Ground-state conditions on ⟨ZZ⟩ for the transverse-field Ising antiferromagnet on the Shastry–Sutherland lattice, J = (1, 1), h = 4

Spins 1/2 with Pauli matrices X, Y, Z sit on the infinite Shastry–Sutherland lattice (a square lattice with orthogonal diagonal dimers, equivalent to the tiling 3².4.3.4). Its 2D cell has four sites (A1 to A4), and A2(−1,0) is A2 shifted by (−1,0) cells. Each cell's ten bonds form two symmetry classes:
class 1, J₁ = 1: A1–A2, A1–A2(−1,0), A1–A3, A1–A3(0,1), A2–A4, A2–A4(0,1), A3–A4, A3–A4(−1,0) (making a connected net)
class 2, J₂ = 1: A1–A4(−1,1), A2–A3 (making dimers)
H = Σ J ZᵢZⱼ − h Σ Xᵢ counts each bond once, with h = 4. Bound z₂, the mean of ⟨ZZ⟩ over the class-2 bonds, from both sides, for every periodic state that has the least energy per site, e.

Bounds and ranges are rounded outwards (lower ends down, upper ends up). Widths and percentages come from the printed numbers.

Let z₁, z₂ be the means of ⟨ZZ⟩ over each class and x that of ⟨X⟩ over the sites. Then e = 2z₁ + 0.5 z₂ − 4x. A ground state is stationary, ⟨[H, O]⟩ = 0 for any local O. It is also stable, ⟨P†[H, P]⟩ ≥ 0, as no local operator P can lower its energy (Bratteli–Kishimoto–Robinson). Both conditions are linear in the state, so they survive averaging over symmetries.

Call A1 site 0 and its neighbours A2, A3, A2(−1,0), A3(0,1), A4(−1,1) sites 1 to 5. Then
  [H, Z₀]/2i = 4Y₀
  [H, Y₀]/2i = −4Z₀ − X₀Z₁ − X₀Z₂ − X₀Z₃ − X₀Z₄ − X₀Z₅
For P = aZ₀ + ibY₀, stability reads a²(4x) + 2ab(4) + b²(4x − 4z₁ − z₂) ≥ 0 for all real a and b. So x > 0 and, since |⟨ZZ⟩| ≤ 1, the determinant gives 4x² + 5x ≥ 4. That alone proves x ≥ 0.554.
Stationarity of Y₀Z₁, with equivalent strings merged, is
  −x + 4⟨Y₀Y₁⟩ − 4z₁ − ⟨X₀Z₁Z₂⟩ − ⟨X₀Z₁Z₃⟩ − ⟨X₀Z₁Z₄⟩ − ⟨X₀Z₁Z₅⟩ = 0.

Any state bounds e from above. These repeat a unit along the given cell vectors, perhaps with commuting or disjoint gates on top, so that interval arithmetic can evaluate them on the infinite lattice.
optimized unit | repeated by | e ≤
four unentangled spins | (1,0) (0,1) | −4 + 10⁻⁶
four spins with 10 commuting gates exp(−iθSᶻSᶻ), one a bond, in local axes | (1,0) (0,1) | −4.1321
one 16-site cluster | (2,0) (0,2) | −4.1024
one 16-site cluster joined by three 4-site gates | (2,0) (0,2) | −4.1371

The matrix ⟨P†Q⟩ over any list of operators is positive semidefinite in every state. A ground state averaged over symmetries keeps its energy, so entries can be equated under translations and 8 point operations, and many vanish or coincide by spin symmetries and time reversal. Optimizing over the remaining entries, or moments, is a semidefinite program, whose dual certificate is verified in interval arithmetic. The list is centred on A1, with 1 included, and reach is the sum of an operator's sites' distances from the centre, in bonds. This positivity uses X, Y, Z to reach 2 (51); H's own bond strings to reach 3 (22); other Pauli strings on bonds to reach 2 (64); products of spins two steps apart to reach 2 (162). Stability uses X, Y, Z to reach 1 (18); bond strings to reach 1 (45). The equations come from those short products O of two listed operators whose commutator needs no new moment. Each row minimizes and maximizes z₂, and also e where no trial energy is assumed.
row | constraints | moments | equations | z₂ | width, of the possible 2 | e | seconds for z₂
1 | positivity, and e at most the unentangled state's | 1487 | 0 | −0.345 to 0.220 | 28% | ≥ −4.1405 | 3
2 | positivity, and e at most the best trial state's | 1487 | 0 | −0.124 to −0.039 | 4.3% | ≥ −4.1405 | 3
3 | positivity and stationarity, with no trial state | 1487 | 42 | −1.000 to 0.934 | 97% | −4.1405 to 4.2233 | 3
4 | row 3, and stability for P on one site | 1487 | 42 | −0.120 to 0.020 | 7.0% | −4.1405 to −4.0055 | 4
5 | row 3, and stability for sums of one-site operators | 1487 | 42 | −0.089 to −0.061 | 1.4% | −4.1405 to −4.1200 | 5
6 | row 5, with bond strings in those sums | 1487 | 42 | −0.084 to −0.074 | 0.50% | −4.1405 to −4.1373 | 4
7 | row 6 without stationarity | 1487 | 0 | −0.087 to −0.069 | 0.90% | −4.1405 to −4.1372 | 6
8 | row 6, and e at most the best trial state's | 1487 | 42 | −0.084 to −0.074 | 0.50% | ≥ −4.1405 | 4
9 | row 8 with longer lists | 3199 | 312 | −0.081 to −0.077 | 0.20% | ≥ −4.1399 | 48

Row 9 takes H's own bond strings to reach 4 (31); three-spin products to reach 2 (270) for positivity and X, Y, Z to reach 2 (51); bond strings to reach 2 (72) for stability. The trial energy alone (row 2) leaves a window of 0.085, stability and stationarity alone (row 6) leave 0.01, and together (row 8) they leave 0.01. With no wavefunction at all, the conditions prove e ≤ −4.1373, which beats every trial state here.

The rows' certificates aren't printed. Row 9 gives the best lower bound on e, and row 6 the best upper one. So −4.1399 ≤ e ≤ −4.1373, which is 0.1373 to 0.1399 below the unentangled state's −4. Diagonalizing 16 sites with periods (2,0) (0,2) gives an uncertified −4.1399.
The result is −0.081 ≤ z₂ ≤ −0.077, from row 9. The unentangled state has 0.000, which is ruled out, and the best trial state has −0.079. Row 8 also bounds other symmetry-averaged means:
mean | proved range
z₁ | −0.117 to −0.111
x | 0.966 to 0.970
ZZ on A1–A4(−1,0) (2 steps apart) | 0.031 to 0.040
ZZ on A1–A4 (2 steps apart) | 0.033 to 0.052
ZZ on A1–A2(0,−1) (3 steps apart) | −0.027 to 0.007
ZZ on A1–A1(1,1) (3 steps apart) | −0.050 to 0.046

At other fields, row 6 needs no trial state to give:
h | z₂ | e | width of e's range, relative to its lower end
1 | −0.320 to 0.874 | −1.6714 to −1.2960 | 22%
2 | −0.131 to 0.286 | −2.2717 to −2.2295 | 1.9%
3 | −0.098 to −0.060 | −3.1838 to −3.1746 | 0.29%
5 | −0.073 to −0.069 | −5.1141 to −5.1126 | 0.029%
6 | −0.065 to −0.062 | −6.0962 to −6.0954 | 0.013%
8 | −0.052 to −0.050 | −8.0734 to −8.0730 | 0.0050%